BH⁵⁺ at a bond length of 0.25: bounding the mean inverse distance from the nucleus of charge 5 from both sides by a moment bootstrap

An electron moves around two fixed nuclei on the z axis: A, of charge 5, at z = −0.125, and B, of charge 1, at z = 0.125. The boron nucleus is A, not B. The electron's distances are a from A and b from B. E is the ground-state energy. In atomic units, without the constant Coulomb energy between A and B,
  H = −∇²/2 + V, with V = −5/a − 1/b.
Take it as known from a trial state that E ≤ −15.9174. The trial state's other means are not bounds, however. The task is to bound the mean inverse distance from the nucleus of charge 5 in the exact state, without a basis set.

Use the prolate spheroidal coordinates λ = 4(a + b) and μ = 4(a − b), and let p = λ² − μ², so that λ ≥ 1, −1 ≤ μ ≤ 1 and V = 32μ/p − 48λ/p. The lowest state is unique and has no nodes, so it is a function of λ and μ. With Δ = ∇²,
  |∇λ|² = 64(λ² − 1)/p, |∇μ|² = 64(1 − μ²)/p, ∇λ·∇μ = 0, Δλ = 128λ/p, Δμ = −128μ/p.
The quantity to bound is the mean of O = 8λ/p − 8μ/p. In the trial state, which comes from a large variational calculation, this mean is about 5.25 (computed).

Let ψ be the lowest state, ⟨X⟩ the mean of X with weight |ψ|², and g = ∇ ln ψ. For any function f, ⟨f(H − E)⟩ = 0, which after integrating by parts reads
  ⟨f|g|²/2 + f(V − E) − Δf/4⟩ = 0.
For any vector field Y, integrating by parts gives
  ⟨Y·g + div Y/2⟩ = 0,
where div(h∇v) = ∇h·∇v + hΔv. Here Y and ∇f must stay bounded near the charges, have no jumps, and grow at most like a power, so that no boundary term is left. The bootstrap keeps a few of these identities, forgets that they come from a wave function, and allows any probability distribution of the configuration and of g that satisfies them. The bound is the most extreme mean of any allowed distribution. An identity that this distribution already satisfies can't improve it alone. One that it violates may not either, if other distributions tie with it. To prove a bound, add the identities with multipliers, so that f and Y become sums. Completing the square in g gives
  ⟨f(V − E) − Δf/4 + div Y/2 − |Y|²/(2f)⟩ ≤ 0, provided that f ≥ 0.
As f ≥ 0, this stays true with E raised to −15.9174. Call the function in these brackets U. Then if O + U ≥ C everywhere, ⟨O⟩ ≥ C, and if O − U ≤ C everywhere, ⟨O⟩ ≤ C. “Proved” means that this was verified rigorously for all configurations by Bernstein subdivision. Proved bounds are rounded outwards. Limits are for ε → 0⁺, and a vanishing probability can still add to a mean that is large there. The distributions are rounded, so they meet even the kept identities only to within about 3% of their terms.

Each round scans a list of 26 simple identities for single additions, taking each f with its matching Y. It also looks for groups, by adding all the identities up to some degree and, if they gain, dropping the least useful in turn. It sets aside additions that gain too little, are numerically doubtful, or would bring more than 6 new identities or 14 in all. Of the rest it keeps the one with the largest estimate of ln(old gap/new gap)/(n + 1), even if another has a better bound. Here n is the number of identities added, and the gap is to the trial state's mean of O. Any other additions shown are picked afterwards, and only if their bounds are worse and don't nearly tie. The tests on the distributions also come afterwards, and play no part in the choice.

First the lower bound. Start with (1) and (2):
  (1) f = 1: ⟨|g|²⟩/2 + 32⟨μ/p⟩ − 48⟨λ/p⟩ − E = 0.
  (2) Y = ∇λ: ⟨∇λ·g⟩ + 64⟨λ/p⟩ = 0.
With f = 0.256 and Y = 0.07∇λ, ⟨O⟩ ≥ 3.46 is proved.

Round 1. Some of the candidate identities:
  (3) Y = μ∇λ: ⟨μ∇λ·g⟩ + 64⟨λμ/p⟩ = 0.
  (4) f = μ: ⟨μ|g|²⟩/2 + 32⟨μ/p⟩ − 48⟨λμ/p⟩ + 32⟨μ²/p⟩ − E⟨μ⟩ = 0.
  (5) f = λ: ⟨λ|g|²⟩/2 − 32⟨λ/p⟩ − 48⟨λ²/p⟩ + 32⟨λμ/p⟩ − E⟨λ⟩ = 0.
  (6) Y = λ∇λ: ⟨λ∇λ·g⟩ + 96⟨λ²/p⟩ − 32⟨1/p⟩ = 0.
  (7) Y = μ∇μ: ⟨μ∇μ·g⟩ + 32⟨1/p⟩ − 96⟨μ²/p⟩ = 0.
  (8) Y = λ∇μ: ⟨λ∇μ·g⟩ − 64⟨λμ/p⟩ = 0.
  (9) Y = ∇μ: ⟨∇μ·g⟩ − 64⟨μ/p⟩ = 0.
Adding identities to those kept so far would give (computed):
  (3): no gain (meaning under about 1% of what is left to gain)
  (5) and (6): ⟨O⟩ ≥ 3.93
  (7): ⟨O⟩ ≥ 3.65
  (3), (4), (5), (6) and (8): ⟨O⟩ ≥ 4.90
  (9): ⟨O⟩ ≥ 3.96
Keep (3), (4), (5), (6) and (8). Leaving one of them out would give, for example (computed):
  (3), (4), (5) and (6) alone: ⟨O⟩ ≥ 4.25
  (3), (4), (5) and (8) alone: ⟨O⟩ ≥ 4.08
With f = 0.261 + 0.205λ + 0.095μ and Y = (0.173 + 0.14λ + 0.05μ)∇λ + 0.13λ∇μ, ⟨O⟩ ≥ 4.89 is proved.
The allowed distribution with the smallest ⟨O⟩ is about this one (computed), which no wave function has:
  probability 0.56 at λ = 3.04, μ = −0.73 (0.29 from A), with g = −0.69∇λ − 0.485∇μ
  probability 0.26 at λ = 2.4, μ = 1 (on the axis, 0.18 from B), with g = −0.659∇λ − 0.368∇μ
  probability 0.18 at λ = 1, μ = −0.4 (between A and B, 0.075 from A), with g = −0.685∇λ − 0.304∇μ

Round 2. Some of the candidate identities, tested on this distribution with E = −15.9174:
  (9) as above.
    Here the left side is −4.43 + 4.99 ≈ 0.56.
  (10) Y = μ²∇μ: ⟨μ²∇μ·g⟩ + 64⟨μ/p⟩ − 128⟨μ³/p⟩ = 0.
    Here the left side is −1.06 − 4.99 − 2.03 ≈ −8.08.
  (11) f = λμ: ⟨λμ|g|²⟩/2 + 32⟨λμ²/p⟩ − 48⟨λ²μ/p⟩ − E⟨λμ⟩ = 0.
    Here the left side is −10.0 + 8.6 + 9.8 − 11.0 ≈ −2.6.
  (12) Y = λμ∇λ: ⟨λμ∇λ·g⟩ + 96⟨λ²μ/p⟩ − 32⟨μ/p⟩ = 0.
    Here the left side is 25.6 − 19.7 + 2.5 ≈ 8.4.
Adding identities to those kept so far would give (computed):
  (9): ⟨O⟩ ≥ 4.95
  (10): ⟨O⟩ ≥ 5.02
  (11) and (12): ⟨O⟩ ≥ 5.01
Keep (10). With f = 0.2784 + 0.226λ + 0.101μ and Y = (0.188 + 0.156λ + 0.055μ)∇λ + (0.15λ − 0.02μ²)∇μ, ⟨O⟩ ≥ 5.01 is proved.
The allowed distribution with the smallest ⟨O⟩ is about this one (computed), which no wave function has:
  probability 0.41 at λ = 2.25, μ = 0.2 (0.26 from B), with g = −0.681∇λ − 0.417∇μ
  probability 0.34 at λ = 3.33, μ = −1 (on the axis, 0.29 from A), with g = −0.702∇λ − 0.516∇μ
  probability 0.14 at λ = 1, μ = −0.4 (between A and B, 0.075 from A), with g = −0.694∇λ − 0.316∇μ
  probability 0.11 at λ = 2.7, μ = 1 (on the axis, 0.21 from B), with g = −0.671∇λ − 0.389∇μ
  probability 0.047ε at λ = 1, μ = ε − 1 (at A), with g = −0.716∇λ − 0.322∇μ

Round 3. Some of the candidate identities, tested on this distribution with E = −15.9174:
  (13) Y = μ²∇λ: ⟨μ²∇λ·g⟩ + 64⟨λμ²/p⟩ = 0.
    Here the left side is −20.6 + 13.9 ≈ −6.7.
  (14) Y = λ²∇μ: ⟨λ²∇μ·g⟩ − 64⟨λ²μ/p⟩ = 0.
    Here the left side is −13.4 + 16.2 ≈ 2.8.
  (15) f = μ²: ⟨μ²|g|²⟩/2 − 32⟨1/p⟩ + 96⟨μ²/p⟩ − 48⟨λμ²/p⟩ + 32⟨μ³/p⟩ − E⟨μ²⟩ = 0.
    Here the left side is 7.2 − 10.3 + 10.0 − 10.4 − 1.6 + 7.8 ≈ 2.7.
  (11) as above.
    Here the left side is −11.3 + 6.9 + 12.2 − 11.2 ≈ −3.4.
  (12) as above.
    Here the left side is 31.6 − 24.4 + 2.9 ≈ 10.1.
  (7) as above.
    Here the left side is 0.7 + 10.3 − 10.0 ≈ 1.0.
  (9) as above.
    Here the left side is −4.92 + 5.76 ≈ 0.84.
Adding identities to those kept so far would give (computed):
  (14): ⟨O⟩ ≥ 5.038
  (13) and (15): ⟨O⟩ ≥ 5.174
  (11) and (12): ⟨O⟩ ≥ 5.084
  (7): ⟨O⟩ ≥ 5.097
  (9): ⟨O⟩ ≥ 5.109
Keep (13) and (15). Leaving one of them out would give, for example (computed):
  (13) alone: ⟨O⟩ ≥ 5.075
  (15) alone: ⟨O⟩ ≥ 5.041
With f = 0.0932 + 0.2265λ + 0.1835μ − 0.064μ² and Y = (0.063 + 0.157λ + 0.122μ − 0.057μ²)∇λ + (0.12λ − 0.05μ²)∇μ, ⟨O⟩ ≥ 5.171 is proved.
The allowed distribution with the smallest ⟨O⟩ is about this one (computed), which no wave function has:
  probability 0.503 at λ = 3.15, μ = −0.44 (0.34 from A), with g = −0.691∇λ − 0.516∇μ
  probability 0.22 at λ = 2.19, μ = 0.65 (0.19 from B), with g = −0.678∇λ − 0.355∇μ
  probability 0.14 at λ = 2.4, μ = −1 (on the axis, 0.18 from A), with g = −0.67∇λ − 0.611∇μ
  probability 0.074 at λ = 1, μ = 0.1 (between A and B, 0.11 from B), with g = −0.686∇λ − 0.354∇μ
  probability 0.063 at λ = 1, μ = −0.71 (between A and B, 0.036 from A), with g = −0.666∇λ − 0.603∇μ

Round 4. Some of the candidate identities, tested on this distribution with E = −15.9174:
  (7) as above.
    Here the left side is 1.7 + 10.7 − 12.0 ≈ 0.4.
  (9) as above.
    Here the left side is −6.14 + 6.54 ≈ 0.40.
  (14) as above.
    Here the left side is −20.9 + 20.5 ≈ −0.4.
Adding identities to those kept so far would give (computed):
  (7): ⟨O⟩ ≥ 5.181
  (9): ⟨O⟩ ≥ 5.211
  (14): no gain
Keep (9). With f = 0.4954 + 0.21978λ + 0.2304μ − 0.057μ² and Y = (0.3275 + 0.155λ + 0.152μ − 0.052μ²)∇λ + (0.23 + 0.118λ − 0.057μ²)∇μ, ⟨O⟩ ≥ 5.21 is proved.

Now the upper bound. Start with (1) and (2).
With f = 0.28 and Y = 0.6∇λ, ⟨O⟩ ≤ 37 is proved.

Round 1. Adding identities to those kept so far would give (computed):
  (3): no gain
  (8): ⟨O⟩ ≤ 16
  (9): ⟨O⟩ ≤ 8
Keep (9). With f = 0.55 and Y = 0.538∇λ + 0.4∇μ, ⟨O⟩ ≤ 8.1 is proved.
The allowed distribution with the largest ⟨O⟩ is about this one (computed), which no wave function has:
  probability 1 at λ = 3, μ = 1 (on the axis, 0.25 from B), with g = −0.978∇λ − 0.727∇μ
  probability 0.76ε at λ = 1, μ = ε − 1 (at A), with g = −0.978∇λ − 0.727∇μ
  probability 0.51ε at λ = 1 + ε, μ = 1 (at B), with g = −0.978∇λ − 0.727∇μ

Round 2. Some of the candidate identities, tested on this distribution with E = −15.9174:
  (8) as above.
    Here the left side is 0 − 16.0 ≈ −16.0.
  (5) as above.
    Here the left side is 91.8 − 32.3 − 84.5 + 8.0 + 47.8 ≈ 30.8.
  (6) as above.
    Here the left side is −188 + 169 − 24 ≈ −43.
  (7) as above.
    Here the left side is 0 + 24.3 − 73.0 ≈ −48.7.
Adding identities to those kept so far would give (computed):
  (8): no gain
  (5) and (6): no gain
  (7): ⟨O⟩ ≤ 6.16
Keep (7). With f = 1.13 and Y = 0.9∇λ + (0.7 − 0.1μ)∇μ, ⟨O⟩ ≤ 6.18 is proved.
The allowed distribution with the largest ⟨O⟩ is about this one (computed), which no wave function has:
  probability 0.87 at λ = 1.81, μ = −0.61 (0.15 from A), with g = −0.796∇λ − 0.673∇μ
  probability 0.13 at λ = 1.8, μ = 1 (on the axis, 0.10 from B), with g = −0.796∇λ − 0.531∇μ

Round 3. Some of the candidate identities, tested on this distribution with E = −15.9174:
  (3) as above.
    Here the left side is 14.6 − 14.5 ≈ 0.1.
  (16) f = λ²: ⟨λ²|g|²⟩/2 + 32⟨1/p⟩ − 96⟨λ²/p⟩ − 48⟨λ³/p⟩ + 32⟨λ²μ/p⟩ − E⟨λ²⟩ = 0.
    Here the left side is 63 + 11 − 112 − 102 − 13 + 52 ≈ −101.
  (17) Y = λ²∇λ: ⟨λ²∇λ·g⟩ + 128⟨λ³/p⟩ − 64⟨λ/p⟩ = 0.
    Here the left side is −135 + 271 − 41 ≈ 95.
  (10) as above.
    Here the left side is −3.01 − 7.98 + 1.28 ≈ −9.71.
  (8) as above.
    Here the left side is −14.7 + 14.5 ≈ −0.2.
Adding identities to those kept so far would give (computed):
  (3): no gain
  (16) and (17): no gain
  (10): ⟨O⟩ ≤ 5.90
  (8): no gain
Keep (10). With f = 1.43 and Y = 1.1∇λ + (0.87 − 0.12μ − 0.03μ²)∇μ, ⟨O⟩ ≤ 5.92 is proved.
The allowed distribution with the largest ⟨O⟩ is about this one (computed), which no wave function has:
  probability 0.725 at λ = 1.85, μ = −0.29 (0.20 from A), with g = −0.769∇λ − 0.631∇μ
  probability 0.21 at λ = 1.84, μ = −1 (on the axis, 0.11 from A), with g = −0.769∇λ − 0.671∇μ
  probability 0.065 at λ = 1.84, μ = 1 (on the axis, 0.11 from B), with g = −0.769∇λ − 0.503∇μ

Round 4. Some of the candidate identities, tested on this distribution with E = −15.9174:
  (4) as above.
    Here the left side is −6.4 − 4.0 + 11.0 + 4.3 − 5.7 ≈ −0.8.
  (3) as above.
    Here the left side is 14.6 − 14.6 ≈ 0.0.
  (5) as above.
    Here the left side is 32.7 − 19.6 − 54.4 − 7.3 + 29.4 ≈ −19.2.
  (6) as above.
    Here the left side is −73 + 109 − 11 ≈ 25.
  (8) as above.
    Here the left side is −14.9 + 14.6 ≈ −0.3.
  (16) as above.
    Here the left side is 60 + 11 − 109 − 100 − 13 + 54 ≈ −97.
Adding identities to those kept so far would give (computed):
  (8): no gain
  (3): no gain
  (3), (4), (5), (6), (8) and (16): ⟨O⟩ ≤ 5.39
  (3) and (4): ⟨O⟩ ≤ 5.79
Keep (3), (4), (5), (6), (8) and (16). Leaving one of them out would give, for example (computed):
  (3), (4), (5), (6) and (8) alone: ⟨O⟩ ≤ 5.79
  (3), (4), (5), (6) and (16) alone: ⟨O⟩ ≤ 5.48
With f = 2.013 − 0.167λ − 0.3μ + 0.006λ² and Y = (1.3705 − 0.08λ − 0.2μ)∇λ + (1.04 − 0.09λ − 0.3μ − 0.02μ²)∇μ, ⟨O⟩ ≤ 5.397 is proved.

Together, 5.21 ≤ ⟨O⟩ ≤ 5.397.